Ising model on the Cairo pentagonal lattice: how to share the energy among clusters

The infinite Cairo pentagonal lattice has sites (0,0), (4,4) of type A and (1,−3), (−3,−1), (3,1), (−1,3) of type B, repeated with periods (8,0) and (0,8), with metric R² = x² + y². Each site has a spin σ = ±1, and H = Σ J σᵢσⱼ, counting each pair once, with couplings labelled by symmetry class.

class | R² | example | pairs per site
1 | 8 | (5,−1) to (3,1), B–B | 1/3
2 | 10 | (0,0) to (3,1), A–B | 4/3
3 | 20 | (3,1) to (−1,3), B–B | 4/3
4 | 26 | (0,0) to (1,5), A–B | 4/3

Bound the ground-state energy per site, E₀, for (J₁, J₂, J₃, J₄) = (4, 3, 3, 4), (6, −3, 3, 2) and (4, 2, 1, −2).

With spatial averages C = ⟨σᵢσⱼ⟩, the energy per site is E = (1/3)J₁C₁ + (4/3)J₂C₂ + (4/3)J₃C₃ + (4/3)J₄C₄. If a cluster's energy ε averages to E over its symmetry images, then E₀ ≥ min ε. Equal shares divide each coefficient by the number of such terms in the cluster. Optimized shares, from a linear program, move weight between terms that are congruent under the lattice's symmetries. Consistent marginals also allow differences of congruent products that are not in H, which average to zero too. Every bound is checked exactly on all states. The clusters need not be nested, and a site's letter also stands for its value.

sites | cluster | terms in C₁, C₂, C₃, C₄ | states up to symmetry
5 | a (0,0), b (3,1), c (−1,3), d (4,4), e (1,5) | 1, 4, 2, 2 | 20
8 | a (4,−4), b (1,−3), c (5,−1), d (0,0), e (8,0), f (3,1), g (7,3), k (4,4) | 1, 8, 4, 4 | 84
10 | a (−1,−5), b (4,−4), c (1,−3), d (5,−1), e (0,0), f (8,0), g (3,1), k (7,3), l (4,4), m (9,5) | 3, 8, 4, 8 | 312
12 | a (7,−5), b (4,−4), c (1,−3), d (9,−3), e (5,−1), f (0,0), g (8,0), k (3,1), l (−1,3), m (7,3), o (4,4), p (1,5) | 3, 12, 8, 8 | 1104

The 5-site cluster can be checked by hand. The table below lists its states up to symmetry and a flip of all spins, with their sums of the terms in C₁, C₂, C₃, C₄, and their energies.
For (4, 3, 3, 4), equal shares for (C₁, C₂, C₃, C₄) are (4/3, 1, 2, 8/3), which gives ε₁ ≥ −8. Adding −(5/9)(ac + de) + (5/9)(ab + bd), which averages to 0, gives ε₁′ ≥ −52/9.
For (6, −3, 3, 2), equal shares are (2, −1, 2, 4/3), which gives ε₂ ≥ −20/3. Adding (1/3)(ac + de) − (1/3)(ab + bd), which averages to 0, gives ε₂′ ≥ −6.
For (4, 2, 1, −2), equal shares are (4/3, 2/3, 2/3, −4/3), which gives ε₃ ≥ −16/3. Adding −(4/9)(ac + de) + (4/9)(ab + bd), which averages to 0, gives ε₃′ ≥ −40/9.

abcde | sums of its terms | 3ε₁ | 9ε₁′ | 3ε₂ | 3ε₂′ | 3ε₃ | 9ε₃′
+++++ | 1, 4, 2, 2 | 44 | 132 | 14 | 14 | 8 | 24
++++− | −1, 2, 0, 0 | 2 | 16 | −12 | −14 | 0 | 8
+++−+ | 1, 0, 2, 0 | 16 | 48 | 18 | 18 | 8 | 24
+++−− | −1, 2, 0, −2 | −14 | −52 | −20 | −18 | 8 | 16
++−+− | 1, 0, −2, −2 | −24 | −52 | −14 | −18 | 8 | 40
++−−+ | −1, −2, 0, 2 | 6 | 28 | 8 | 6 | −16 | −40
++−−− | 1, 0, −2, 0 | −8 | −24 | −6 | −6 | 0 | 0
+−+++ | 1, 0, −2, 2 | 8 | 4 | 2 | 6 | −8 | −40
+−++− | −1, −2, 0, 0 | −10 | −40 | 0 | 2 | −8 | −32
+−−+− | 1, −4, 2, −2 | −12 | −36 | 22 | 22 | 8 | 24

For (4, 3, 3, 4), take σ = −1 only where y ≡ 0, 1, 4, 7, 8, 11, 15, 17, 21 mod 24 (18-site cell). Its moments (C₁, C₂, C₃, C₄) are (−1/3, 0, −1/3, −2/3), so E₀ ≤ −16/3. The table gives a lowest state of each cluster under equal shares, and its lower bounds. Gaps, in brackets, are relative to the ordering energy (a uniformly random configuration’s energy minus this one’s), 16/3. An entry “same” repeats the bound to its left.

sites | lowest state | equal | optimized | marginals
5 | ++−+− | −8 (50%) | −52/9 (8.3%) | same
8 | ++−++−++ | −8 (50%) | −52/9 (8.3%) | −16/3
10 | +−−+−−+−−+ | −88/9 (83%) | −16/3 | same
12 | +−++−+−+−++− | −62/9 (29%) | −16/3 | same

So E₀ = −16/3. On 5 sites equal shares pick ++−+−, which, averaged over the cluster's symmetries, gives ⟨ab⟩ = 1 but ⟨ac⟩ = −1, although these are congruent. On 8 sites optimized shares still allow +++−+−+− (2/3) and ++−++−++ (1/3), which give ⟨ae⟩ = 1 but ⟨ad⟩ = −1/3.

For (6, −3, 3, 2), take σ = −1 only at (1,−3), (0,0), (−5,1), (3,1), (−1,3), (−4,4), with periods (8,8), (8,−8) (12-site cell). Its moments are (−1, 1/2, 0, −1/2), so E₀ ≤ −16/3. Gaps, in brackets, are relative to the ordering energy, 16/3.

sites | lowest state | equal | optimized | marginals
5 | +++−− | −20/3 (25%) | −6 (13%) | same
8 | +++−+−+− | −20/3 (25%) | −6 (13%) | −16/3
10 | +−−+−−+−−+ | −22/3 (38%) | −16/3 | same
12 | +++−++−−+−−− | −6 (13%) | −16/3 | same

So E₀ = −16/3.

For (4, 2, 1, −2), take σ = −1 only at (−3,−1), (5,−1), (0,0), (7,3), (−4,4), (1,5), with periods (8,8), (8,−8) (12-site cell). Its moments are (−1, −1/2, 0, 1/2), so E₀ ≤ −4. Gaps, in brackets, are relative to the ordering energy, 4.

sites | lowest state | equal | optimized | marginals
5 | ++−−+ | −16/3 (33%) | −40/9 (11%) | same
8 | ++−−+++− | −16/3 (33%) | −40/9 (11%) | −4
10 | ++−++++−++ | −40/9 (11%) | −4 | same
12 | +−+−+−+−+−+− | −40/9 (11%) | −4 | same

So E₀ = −4.

The linear programs for the two largest clusters took 0.1 s on 10 sites and 0.3 s on 12 sites.